Stretching zero-point energy of methyl carbamate

Consider the 9 bonds of methyl carbamate (SMILES COC(N)=O), with the dihedral O–C–O–C near 0°, leaving out all other motion: 1 is C–N (1.361 Å, a = 2 Å⁻¹); 2 is C–O (1.357 Å, a = 2.22 Å⁻¹); 3 is C–O (1.423 Å, a = 1.96 Å⁻¹); 4 is C–O (1.210 Å, a = 2.26 Å⁻¹); 5 is N–H (1.010 Å, a = 2.12 Å⁻¹); 6 is N–H (1.010 Å, a = 2.1 Å⁻¹); 7 and 8 are C–H (1.101 Å, a = 1.94 Å⁻¹); 9 is C–H (1.098 Å, a = 1.93 Å⁻¹). With Δrᵢ a bond's extension and aᵢ its Morse parameter, let xᵢ = aᵢΔrᵢ ∈ ℝ, pᵢ = −i∂/∂xᵢ and yᵢ = 1 − exp(−xᵢ). Wilson's kinetic matrix and B3LYP/def2-SVP force constants, rounded and without couplings under 0.4%, give symmetric matrices g and f. In cm⁻¹, H = p·gp + y·fy, with

p·gp = 10.4p₁² + 12.1p₂² + 9.45p₃² + 12.6p₄² + 80.6p₅² + 79.1p₆² + 68.2(p₇² + p₈²) + 67.5p₉² − 4.3p₁p₂ − 7.4p₁p₄ − 5.3p₁p₅ − 4.8p₁p₆ − 4p₂p₃ − 7.9p₂p₄ − 3.9(p₃p₇ + p₃p₈) − 3p₃p₉ − 5.4p₅p₆ − 3.3p₇p₈ − 3.6(p₇p₉ + p₈p₉),
y·fy = 47800y₁² + 32200y₂² + 35600y₃² + 66200y₄² + 42200y₅² + 43500y₆² + 35400(y₇² + y₈²) + 36700y₉² + 9600y₁y₂ − 630y₁y₃ + 12000(y₁y₄ + y₂y₄) + 610y₁y₅ + 490y₁y₆ + 3300y₂y₃ − 380y₂y₅ − 900(y₂y₇ + y₂y₈) − 1700y₃y₄ + 2600(y₃y₇ + y₃y₈) + 1800y₃y₉ − 430y₄y₅ + 480(y₄y₇ + y₄y₈) − 510y₅y₆ + 460y₇y₈ + 320(y₇y₉ + y₈y₉).

Bound its lowest eigenvalue E. All claims are about this model, not about experiment.

Bounds, including any figure marked "at least", are rounded outwards (lower ones down, upper ones up); within lower bounds, ε and d·η/2 are rounded up, and the bonds' energies down. The percentages below come from the printed numbers.

Uncoupled, each bond would be a Morse oscillator with energy √(gᵢᵢfᵢᵢ) − gᵢᵢ/4, in all 702.467 + 621.170 + 577.655 + 910.152 + 1824.117 + 1835.178 + 2·1536.745 + 1557.053 = 11101.282. Since |2gᵢⱼpᵢpⱼ| ≤ ε(gᵢᵢpᵢ² + gⱼⱼpⱼ²) for ε = |gᵢⱼ|/√(gᵢᵢgⱼⱼ), and likewise for f, paying for the cross terms leaves the shares (0.308, 0.3, 0.598, 0.356, 0.874, 0.882, 0.871, 0.871, 0.886) of the gᵢᵢ and (0.749, 0.664, 0.826, 0.73, 0.976, 0.988, 0.932, 0.932, 0.965) of the fᵢᵢ. So E ≥ 337.84 + 277.68 + 406.23 + 464.46 + 1685.74 + 1714.15 + 2·1385.09 + 1440.39 = 9096.67, and with one quantum in bond 2 the next level is at least 9646.59.

Completing a square with any vector field F(x) gives p·gp ≥ div F − F·g⁻¹F. Take F = N(y − η) for a matrix N with diagonal d, so that div F = Σdᵢ(1 − yᵢ), and put η = f⁻¹d/2. What remains is a quadratic form, and

E ≥ tr N − d·η/2 whenever f − Nᵀg⁻¹N ⪰ 0.

For N = diag(424.5, 381.2, 445.7, 622, 1729.8, 1750.1, 1487, 1487, 1511.6) that matrix has the pivots 25500, 16400, 12700, 19200, 3600, 1340, 2360, 1790, 8.27, and E ≥ 9838.9 − 85.44. The choice N = √(gf) makes the matrix vanish. Its trace is half the sum of the harmonic frequencies 983.7, 1187.8, 1363.0, 1859.7, 3048.4, 3134.7, 3173.1, 3627.8, 3773.2, which before their rounding is at least 11075.67. It has d = (668.42, 583.66, 570.04, 877.67, 1843.34, 1854.17, 1552.62, 1552.62, 1573.12) and η = (0.00532, 0.00770, 0.00572, 0.00544, 0.0220, 0.0214, 0.0215, 0.0215, 0.0211), whose unrounded values give d·η/2 ≤ 98.22.

From above, take the product of exp(−bᵢ(1 − mᵢ)xᵢ + bᵢyᵢ), with b = (67.79, 51.59, 61.38, 72.48, 22.88, 23.45, 22.78, 22.78, 23.32) and means ⟨y⟩ = m = (0.00563, 0.00824, 0.00584, 0.00563, 0.022, 0.0214, 0.0216, 0.0216, 0.0211). Its energy is 5502.31 (kinetic) + 5502.76 (variances) + 99.15 (m·fm). Ritz's method multiplies it by polynomials in y. Each distance below is to the best opposite bound, 10977.45 or 10978.03, relative to the anharmonic correction 98.22.

method | bound | distance | time
N diagonal | ≥ 9753.46 | 1250% | 30 ms
N on bonds that meet (35 entries) | ≥ 10934.1 | 45% | 70 ms
N full (81 entries) | ≥ 10977.45 | 0.59% | 60 ms
degree 0 (1 function) | ≤ 11104.3 | 129% | 60 ms
degree 2 (55 functions) | ≤ 10989.3 | 12% | 80 ms
degree 4 (715 functions) | ≤ 10979.1 | 1.7% | 100 ms
degree 6 (5005 functions) | ≤ 10978.03 | 0.59% | 600 ms

Temple's inequality cannot start, since 9646.59 is 1330 below the trial energy. So 10977.45 ≤ E ≤ 10978.03 for methyl carbamate, and the uncoupled value is too high by at least 120.

Forcing some entries of N to zero, and maximizing its trace again, shows what the 5 kinds of pair with the largest |NᵢⱼNⱼᵢ| are worth; the loss is the fall in the lower bound. Couplings are relative to the geometric mean of the diagonal, and the correlation of the y's is the Ritz state's.

pairs | bonds | in g | in f | correlation | loss
(1,4) | C–N, C–O | −0.323 | 0.107 | −0.212 | 200
(2,4) | C–O, C–O | −0.320 | 0.130 | −0.224 | 170
(1,2) | C–N, C–O | −0.192 | 0.122 | −0.167 | 80
(2,3) | C–O, C–O | −0.187 | 0.049 | −0.125 | 62
(1,5) | C–N, N–H | −0.092 | 0.007 | −0.046 | 60

For other masses, recalculate the full N, and the Ritz value at degree 6 with b and m adapted to the new g. A deuteron on bond 5 makes g₅₅ = 43.04 and 10488.16 ≤ E ≤ 10488.74. A deuteron on bond 6 makes g₆₆ = 42.25 and 10485.55 ≤ E ≤ 10486.13. A deuteron on bond 7 makes g₇₇ = 36.75 and 10570.40 ≤ E ≤ 10570.98. A deuteron on bond 9 makes g₉₉ = 36.37 and 10565.40 ≤ E ≤ 10565.97. In this model deuterium therefore prefers bond 6 (N–H), by at least 2.0 cm⁻¹.

Gaps and ratios use the printed bounds unless stated. Intermediate decimals and uncertified values are each rounded from full precision. The final lower bound is that of the full N, kept to eight decimals.